Magnetization steps of spins 1/2 on an octagonal bipyramid

All 10 sites have spin s = 1/2. H = Σ J Sᵢ·Sⱼ over 24 bonds:
J = 2 on 1–9, 1–10, 2–9, 2–10, 3–9, 3–10, 4–9, 4–10, 5–9, 5–10, 6–9, 6–10, 7–9, 7–10, 8–9, 8–10
J = 1 on 1–2, 1–8, 2–3, 3–4, 4–5, 5–6, 6–7, 7–8
Bound the lowest energy E(S) of each total spin. With M the total Sᶻ, which M are provably the ground state's in H − hM?

Bounds on E(S) are rounded outwards (lower ones down, upper ones up). Gaps, steps and percentages come from the printed numbers.

The polarized state has E(5) = 8×0.25 + 16×0.5 = 10. A magnon Σ uᵢS⁻ᵢ lowers this by ε if εuᵢ = Σⱼ J sⱼ(uᵢ − uⱼ). Here Σⱼ J sⱼ is 3 on {1…8} and 8 on {9,10}, which leads to ε(ε − 3)²(ε − 4)(ε − 8)(ε − 10)(ε² − 6ε + 17/2)² = 0. The largest ε is 10. Magnons are bosons whose hard cores and SᶻSᶻ repulsion (J > 0) only raise the energy, so E(5 − k) ≥ 10 − 10k, and ε is the saturation field. A mode with this ε has u = 1 on {1…8} and −4 on {9,10}.

For S = 3, split H − 8M into solvable pieces and their symmetry images, whose minima add up to a lower bound. S(A) sums the spins on the sites A, and a ⊗ b → c gives the sizes of two spins and of their sum. M′ is a piece's own M:
  S₁·S₂ − M′ is least at 1/2 ⊗ 1/2 → 0: −3/4 − 1×0 = −3/4; likewise S₁·S₈, S₂·S₃, S₃·S₄, S₄·S₅, S₅·S₆, S₆·S₇ and S₇·S₈
  (1/3) S(9,10)·S(1…6) − M′ is least at 1 ⊗ 3 → 2: (1/3)×(−4) − 1×2 = −10/3 [8 images]
Bonds in several pieces get their full J: 6×1/3 = 2 on 1–9 (and bonds equivalent by symmetry). The pieces' fields total 8×1 = 8 on every site. The sum is −8×3/4 − 8×10/3 = −98/3, so at M = S, E(S) ≥ −98/3 + 8S.

A moment bound minimizes ⟨H⟩ requiring only ⟨O†O⟩ ≥ 0 for spin polynomials O of a given degree (at degree 3, scalars and vectors on connected sites), and that S² acts as S(S+1) in the moments used. From degree 2 it also uses two facts about a sector's lowest state: ⟨[H, Sᵢ·Sⱼ×Sₖ]⟩ = 0, and ⟨[O, [H, O]]⟩ ≥ 0 for O = Σ c Sᵢ·Sⱼ. At S = 3 the sizes are 6 (<0.1 s), 48 (<0.1 s) and 170 (0.3 s) moments. Certified bounds on E(S), with the pieces retuned for each S:
S | multiplets | magnons ≥ | pieces ≥ | degree 1 ≥ | degree 2 ≥ | degree 3 ≥ | trial ≤
4 | 9 | 0.000 | −0.400 | −17.869 | −0.001 | −0.001 | 0.000
3 | 35 | −10.000 | −8.667 | −17.251 | −8.001 | −8.001 | −7.999
2 | 75 | −20.000 | −11.000 | −16.114 | −8.001 | −8.001 | −7.999
1 | 90 | −30.000 | −11.000 | −14.425 | −7.843 | −7.803 | −7.801
0 | 42 | −40.000 | −11.000 | −11.251 | −7.154 | −7.129 | −7.128

Relative to the spectrum's width, about 10 + 7.999 = 17.999, the worst gaps to the trial energies are 183% for magnons (at S = 0), 22% for pieces (at S = 0), 99.3% for degree 1 (at S = 4), 0.23% for degree 2 (at S = 1) and mere rounding for degree 3.

M = S is lowest wherever its trial energy − hS is below the lower bound − hS′ of every other spin S′. That proves these steps below saturation:
  M = 3 between h = −7.999 + 8.001 = 0.002 and 0 + 7.999 = 7.999
  M = 4 between h = 0 + 8.001 = 8.001 and 10 + 0 = 10
The widest of these, at 3/5 of the full M, spans 80% of the saturation field. With the upper and lower bounds swapped, the same test shows that S = 0 and 1 are never lowest at any h ≥ 0. The table leaves M = 2 undecided.